Weighted cluster bounds for the Emery model on the CuO₃ chain

Spin-½ holes move on an infinite one-dimensional lattice with sites A, B, C and D in each cell. A is copper, and the rest oxygen. Each cell's bonds, with the far end's cell offset in brackets, are of two types:
  α (Cu–O): A–B, B–A(1)
  β (Cu–O): A–C, A–D
Coordination numbers are 4 for A, 2 for B, and 1 for C and D.

  H = Σ_bonds [−t T_ij + V n_i n_j] + Σ_sites [U d_i + ε n_i],

with T_ij = Σ_σ (c†_iσ c_jσ + h.c.), n_i = n_i↑ + n_i↓ and d_i = n_i↑ n_i↓. Here t = 1 and V = 0.5; U = 8, ε = 0 on A; U = 4, ε = 1 on B, C and D. There are n = 1/4 holes per site, or 1 per cell, and e is the ground-state energy per site. How well do clusters of 2 to 8 sites bound e from below?

Bounds are rounded outwards (lower ones down, upper ones up), and levels are rounded down unless marked “about”; a tiny safety margin can shift even round values. Unless stated otherwise, gaps and percentages come from the printed numbers.

Single bonds. Sharing each site's terms equally among its bonds writes H − μ Σ n_i, with μ = −1.5, as a sum of two-site operators h.
  α, 2 per cell (1 = A, 2 = B): h = −T_12 + 0.5 n_1 n_2 + 2(d_1 + d_2) + 0.375 n_1 + 1.25 n_2. Its covalent and two ionic singlets form [[2.125, −√2, −√2], [−√2, 2.75, 0], [−√2, 0, 4.5]]. With N = 0 to 4 holes the lowest levels are 0, 0.8125 − 0.0625√305 ≥ −0.2791, 0.6519, 5.4375 − 0.0625√305 ≥ 4.3459 and 9.25.
  β, 2 per cell (1 = A, 2 = C): h = −T_12 + 0.5 n_1 n_2 + 2 d_1 + 4 d_2 + 0.375 n_1 + 2.5 n_2. Its covalent and two ionic singlets form [[3.375, −√2, −√2], [−√2, 2.75, 0], [−√2, 0, 9]]. The levels are 0, 1.4375 − 0.0625√545 ≥ −0.0216, 1.5035, 8.3125 − 0.0625√1345 ≥ 6.0203 and 13.75.
A cell has ⟨Σ n_i⟩ = 1, so e ≥ [2 × (−0.2791) + 2 × (−0.0216) − 1.5]/4 ≥ −0.5254.

Upper bounds come from trial states. Uncorrelated sites, filled at random so as to minimize just the on-site terms, have energy 0. A Hartree–Fock state in a doubled cell (local spins up to 0.31, hardly any net spin) gives e ≤ −0.3771. Matrix-product states of bond dimension 16 and 40 give e ≤ −0.3857 and −0.3859. A gap is the distance from a lower bound to −0.3859, relative to the energy 0.3859 gained over the uncorrelated sites.

Anderson's clusters. Averaging a ground state over the lattice's symmetries keeps its energy and gives equivalent terms equal means. The equivalent sites are C ~ D. So if a cluster operator h has the same total coefficient, for each type of term, as one cell of H − μ Σ n_i, then 4e − μ = ⟨h⟩, which is at least the lowest level λ of h over all sectors of particle number and Sᶻ. Each bound has its own best μ, and a cluster's means refer to a mixture of the lowest states of h with the right density. The table gives the lower bound on e when each total is shared equally, and when the shares are optimized. Sites are named by position, so B1 is site B of cell 1.
row | sites | shape | bonds | largest sector | equal weights | optimized | gap | seconds
(a) | A0 B0 C0 | path | 1α 1β | 9 | −0.5001 | −0.5001 | 30% | <0.1
(b) | A0 B0 C0 D0 | star | 1α 2β | 36 | −0.5001 | −0.5001 | 30% | <0.1
(c) | A0 B0 C0 A1 | path | 2α 1β | 36 | −0.4462 | −0.4273 | 11% | <0.1
(d) | B0 A1 B1 C1 D1 | star | 2α 2β | 100 | −0.4243 | −0.4243 | 10% | <0.1
(e) | A0 B0 C0 D0 A1 C1 | tree | 2α 3β | 400 | −0.4164 | −0.4155 | 7.7% | 0.2
(f) | A0 B0 A1 B1 C1 D1 | tree | 3α 2β | 400 | −0.4417 | −0.4113 | 6.6% | 0.2
(g) | A0 B0 C0 D0 A1 C1 D1 | tree | 2α 4β | 1225 | −0.4127 | −0.4127 | 6.9% | 0.3
(h) | A0 B0 A1 B1 C1 D1 A2 | tree | 4α 2β | 1225 | −0.4304 | −0.4000 | 3.7% | 0.6
(i) | A0 B0 C0 D0 A1 B1 C1 D1 | tree | 3α 4β | 4900 | −0.4326 | −0.4109 | 6.5% | 4
(j) | A0 B0 C0 A1 B1 C1 D1 A2 | tree | 4α 3β | 4900 | −0.4165 | −0.3978 | 3.1% | 9
With equal weights (f), (h), (i) and (j) each lose to some smaller cluster. Optimized, (f) with 6 sites beats every equal-weight row.

Number the sites as listed, from 1. Row (c) has bonds α 12 24, β 13. Its optimized weights, at μ = −1.1, round to
  h = −1.02 T_12 − 0.98 T_24 − 2 T_13 + 4.34 d_1 + 3.66 d_4 + 4 d_2 + 8 d_3 + 0.55 n_1 n_2 + 0.45 n_2 n_4 + n_1 n_3 + 2.1 n_2 + 4.2 n_3 + 0.93 n_1 + 0.17 n_4.
With 0, 1, 2, … holes the lowest levels are about 0.00, −0.608, −0.610, 1.40, 4.75, 10.24, 18.05, 27.97, 42.80. The proved minimum gives e ≥ [−0.6100 − 1.1]/4 = −0.4275. A separate certificate, not shown, has less rounded coefficients, and its own minimum over all particle numbers gives −0.4273.

Row (e) has bonds α 12 25, β 13 14 56. Its optimized weights, at μ = −1.12, round to
  h = −1.05 T_12 − 0.95 T_25 − 1.26(T_13 + T_14)/2 − 0.74 T_56 + 4.47 d_1 + 3.53 d_5 + 4 d_2 + 5.31(d_3 + d_4)/2 + 2.69 d_6 + 0.49 n_1 n_2 + 0.51 n_2 n_5 + 1.03(n_1 n_3 + n_1 n_4)/2 − 0.03 n_5 n_6 + 2.12 n_2 + 2.56(n_3 + n_4)/2 + 1.68 n_6 + 0.62 n_1 + 0.5 n_5.
The levels are about 0.00, −0.540, −0.543, 0.58, 1.94, 4.01, 6.94, 11.05, 15.30, 20.31, 25.71, 33.59, 42.96. The proved minimum gives e ≥ [−0.5429 − 1.12]/4 ≥ −0.4158. A separate certificate with less rounded coefficients gives −0.4155.

Row (f) has bonds α 12 23 34, β 35 36. Its optimized weights, at μ = −0.91, round to
  h = −0.73 T_12 − 1.03 T_23 − 0.24 T_34 − 2(T_35 + T_36)/2 + 1.71 d_1 + 6.29 d_3 + 3.55 d_2 + 0.45 d_4 + 8(d_5 + d_6)/2 + 0.05 n_1 n_2 + 0.39 n_2 n_3 + 0.56 n_3 n_4 + (n_3 n_5 + n_3 n_6)/2 + 1.94 n_2 − 0.03 n_4 + 3.82(n_5 + n_6)/2 + 0.31 n_1 + 0.6 n_3.
The levels are about 0.00, −0.731, −0.736, −0.39, 0.35, 1.65, 3.42, 6.31, 9.90, 15.72, 21.81, 29.83, 41.28. The proved minimum gives e ≥ [−0.7358 − 0.91]/4 ≥ −0.4115. A separate certificate with less rounded coefficients gives −0.4113.

Row (h) has bonds α 12 23 34 47, β 35 36. In its certificate, at μ = −0.61, h is the sum over rows of the coefficient times the average of the operators.
operators | equal share | mean at equal shares (uncertified) | optimized coefficient, rounded
T_ij on α bonds, total −2:
  T_12, T_47 | 1/2 | 0.55 | −0.79
  T_23, T_34 | 1/2 | 0.70 | −1.21
d_i on A, total 8:
  d_1, d_7 | 2/3 | 0.0005 | 1.62
  d_3 | 1/3 | 0.05 | 6.38
n_i n_j on α bonds, total 1:
  n_1 n_2, n_4 n_7 | 1/2 | 0.02 | −0.03
  n_2 n_3, n_3 n_4 | 1/2 | 0.12 | 1.03
n_i on A, total 0.61:
  n_1, n_7 | 2/3 | 0.35 | 0.16
  n_3 | 1/3 | 0.72 | 0.45
The terms that leave no choice add −2(T_35 + T_36)/2 + 4(d_2 + d_4)/2 + 8(d_5 + d_6)/2 + (n_3 n_5 + n_3 n_6)/2 + 1.61(n_2 + n_4)/2 + 3.22(n_5 + n_6)/2.
The levels are about 0.00, −0.85, −0.989, −0.992, −0.57, 0.11, 1.10, 2.73, 4.60, 7.26, 10.38, 14.25, 19.94, 27.48, 38.88. The proved minimum gives e ≥ [−0.9918 − 0.61]/4 ≥ −0.4005. A separate certificate with less rounded coefficients gives −0.4000. Equal weights let ⟨n_3⟩ exceed ⟨n_1⟩ by 0.37, and the optimum brings both to about 0.58.

Reweighting (h) gains 0.0304, or 68% of its gap at equal weights. By the unrounded bounds of separate runs, reweighting only n_i n_j gives 70% of that gain, only n_i gives 69%, only d_i gives 61% and only T_ij gives 11%. Reweighting all but n_i n_j gives 99%, all but n_i gives 97%, all but d_i gives 87% and all but T_ij gives 98%.

The gap 0.0141 of (h) splits among the terms of H by the difference of their uncertified means:
term | coefficient per site | mean in the bound | in the best trial state | part of the gap
T_ij on α bonds | −0.5 | 0.57848 | 0.51175 | 0.0334
T_ij on β bonds | −0.5 | 0.49376 | 0.50379 | −0.0050
d_i on A | 2 | 0.00527 | 0.00335 | −0.0038
d_i on B | 1 | 0.00497 | 0.00400 | −0.0010
d_i on C and D | 2 | 0.00019 | 0.00009 | −0.0002
n_i n_j on α bonds | 0.25 | 0.05801 | 0.05418 | −0.0010
n_i n_j on β bonds | 0.25 | 0.00641 | 0.00377 | −0.0007
n_i on B | 0.25 | 0.20377 | 0.17622 | −0.0069
n_i on C and D | 0.5 | 0.10642 | 0.10473 | −0.0008
These approximate parts add up to 0.0140.

Result: −0.3978 ≤ e ≤ −0.3859, a gap of 3.1%. The lower bound comes from row (j), by a separate certificate that is not shown. The best mean-field energy found, −0.3771, is too high by 0.0088 to 0.0207.